An angle-dependent inverse-square term in three dimensions

(a) In polar coordinates in three dimensions, let K = −∇² − 1/r + V(θ)/r² with V = 3 − cos²θ (ħ²/2m = 1). Decide whether K is bounded below, and if so enclose its lowest energy E₀.
(b) As in (a), with V = 3 − 2 cos²θ.
(c) As in (a), with V = 5 − 6 cos²θ.

Bounds are rounded outwards (lower ones down, upper ones up). Gaps and percentages come from the rounded numbers as printed.

(a) Let Λ be the lowest level of the angular operator H = L² + V. The radial problem has Λ/r², so by Hardy's inequality K is bounded below if Λ > −1/4, and not if Λ < −1/4. The ground state of H has no node, so work among functions of θ alone. The angular Laplacian is Δψ = ψ″ + ψ′ cot θ, with weight sin θ. With c = cos θ ∈ [−1, 1], V = 3 − c².

For real W(θ), integrating ‖ψ′ + Wψ‖² by parts gives H = A†A + U, with A = d/dθ + W and U = V + div W − W², where div W = W′ + W cot θ. As A†A ≥ 0, Λ ≥ inf U, and a number lies under U if the difference can be written with no negative term. With W = (bc³ + ac) sin θ, U = b²c⁸ + (2ab − b²)c⁶ + (a² − 2ab + 5b)c⁴ + (−a² + 3a − 3b − 1)c² + 3 − a, and inf U is largest near a = 0.348 and b = −0.0229. For W = (7c/20 − c³/40) sin θ,
  div W = −c⁴/8 + 9c²/8 − 7/20 and W² = −c⁸/1600 + 29c⁶/1600 − 7c⁴/50 + 49c²/400
  U = c⁸/1600 − 29c⁶/1600 + 3c⁴/200 + c²/400 + 53/20
  U − 53/20 = c⁸/1600 − 29c⁶/1600 + 3c⁴/200 + c²/400 = c²(1 − c²)[c²(7/400 − c²/1600) + 1/400] ≥ 0
so Λ ≥ 53/20 = 2.65.

Take ψ = 1 + c²/6, so that ψ′ = −(c/3) sin θ. Averaging over the normalized measure, ⟨cⁿ⁺²⟩/⟨cⁿ⟩ = (n + 1)/(n + 3) and odd moments vanish, so ⟨c²⟩ = 1/3, ⟨c⁴⟩ = 1/5 and ⟨c⁶⟩ = 1/7. Then
  norm = ⟨c⁴/36 + c²/3 + 1⟩ = 1/180 + 1/9 + 1 = 67/60
  kinetic = ⟨−c⁴/9 + c²/9⟩ = −1/45 + 1/27 = 2/135
  potential = ⟨−c⁶/36 − c⁴/4 + 3⟩ = −1/252 − 1/20 + 3 = 928/315
and Λ ≤ (2/135 + 928/315)/(67/60) = 11192/4221 < 2.6515044.

So K is bounded below. Its Friedrichs extension has E₀ = −1/(1 + 2√(Λ + 1/4))², which increases with Λ: E₀ ≥ −1/(1 + 2√(29/10))² = −1/(1 + √290/5)² > −0.0515152 and E₀ ≤ −1/(1 + 2√(48989/16884))² < −0.0514945.

So −0.0515152 ≤ E₀ ≤ −0.0514945, a gap of 0.040% of the binding energy. Numerically (uncertified) E₀ ≈ −0.05149599. On the same scale the lower bound misses it by 0.037%, and the upper by 0.0029%.

(b) With c = cos θ ∈ [−1, 1], V = 3 − 2c².

With W = ac sin θ, U = a²c⁴ + (−a² + 3a − 2)c² + 3 − a, and inf U is largest near a = 0.684. For W = (2c/3) sin θ,
  div W = 2c² − 2/3 and W² = 4c²/9 − 4c⁴/9
  U = 4c⁴/9 − 4c²/9 + 7/3
  U − 20/9 = 4c⁴/9 − 4c²/9 + 1/9 = (4/9)(c² − 1/2)² ≥ 0
so Λ ≥ 20/9 > 2.222222.

Take ψ = 1 + c²/3, so that ψ′ = −(2c/3) sin θ. Averaging over the normalized measure, ⟨cⁿ⁺²⟩/⟨cⁿ⟩ = (n + 1)/(n + 3) and odd moments vanish, so ⟨c²⟩ = 1/3, ⟨c⁴⟩ = 1/5 and ⟨c⁶⟩ = 1/7. Then
  norm = ⟨c⁴/9 + 2c²/3 + 1⟩ = 1/45 + 2/9 + 1 = 56/45
  kinetic = ⟨−4c⁴/9 + 4c²/9⟩ = −4/45 + 4/27 = 8/135
  potential = ⟨−2c⁶/9 − c⁴ + 3⟩ = −2/63 − 1/5 + 3 = 872/315
and Λ ≤ (8/135 + 872/315)/(56/45) = 334/147 < 2.272109.

So K is bounded below. Its Friedrichs extension has E₀ = −1/(1 + 2√(Λ + 1/4))², which increases with Λ: E₀ ≥ −1/(1 + 2√(89/36))² = −1/(1 + √89/3)² > −0.058214 and E₀ ≤ −1/(1 + 2√(1483/588))² < −0.057336.

So −0.058214 ≤ E₀ ≤ −0.057336, a gap of 1.5% of the binding energy. Numerically (uncertified) E₀ ≈ −0.0573625. On the same scale the lower bound misses it by 1.5%, and the upper by 0.046%.

(c) With c = cos θ ∈ [−1, 1], V = 5 − 6c².

With W = (bc³ + ac) sin θ, U = b²c⁸ + (2ab − b²)c⁶ + (a² − 2ab + 5b)c⁴ + (−a² + 3a − 3b − 6)c² + 5 − a, and inf U is largest near a = 2.29 and b = −0.629. For W = (9c/4 − 7c³/12) sin θ,
  div W = −35c⁴/12 + 17c²/2 − 9/4 and W² = −49c⁸/144 + 427c⁶/144 − 123c⁴/16 + 81c²/16
  U = 49c⁸/144 − 427c⁶/144 + 229c⁴/48 − 41c²/16 + 11/4
  U − 113/49 = (c² − 3/7)²[(1 − c²)(7/3 − 49c²/144) + 1/12] ≥ 0
so Λ ≥ 113/49 > 2.306122.

Take ψ = 1 + 6c²/5 + 3c⁴/5, so that ψ′ = (−12c³/5 − 12c/5) sin θ. Averaging over the normalized measure, ⟨cⁿ⁺²⟩/⟨cⁿ⟩ = (n + 1)/(n + 3) and odd moments vanish, so ⟨c²⟩ = 1/3, ⟨c⁴⟩ = 1/5, ⟨c⁶⟩ = 1/7, ⟨c⁸⟩ = 1/9 and ⟨c¹⁰⟩ = 1/11. Then
  norm = ⟨9c⁸/25 + 36c⁶/25 + 66c⁴/25 + 12c²/5 + 1⟩ = 1/25 + 36/175 + 66/125 + 4/5 + 1 = 2252/875
  kinetic = ⟨−144c⁸/25 − 144c⁶/25 + 144c⁴/25 + 144c²/25⟩ = −16/25 − 144/175 + 144/125 + 48/25 = 1408/875
  potential = ⟨−54c¹⁰/25 − 171c⁸/25 − 216c⁶/25 − 6c⁴/5 + 6c² + 5⟩ = −54/275 − 19/25 − 216/175 − 6/25 + 2 + 5 = 8796/1925
and Λ ≤ (1408/875 + 8796/1925)/(2252/875) = 14867/6193 < 2.400614.

So K is bounded below. Its Friedrichs extension has E₀ = −1/(1 + 2√(Λ + 1/4))², which increases with Λ: E₀ ≥ −1/(1 + 2√(501/196))² = −1/(1 + √501/7)² > −0.056755 and E₀ ≤ −1/(1 + 2√(65661/24772))² < −0.055203.

So −0.056755 ≤ E₀ ≤ −0.055203, a gap of 2.8% of the binding energy. Numerically (uncertified) E₀ ≈ −0.0552082. On the same scale the lower bound misses it by 2.8%, and the upper by 0.0094%.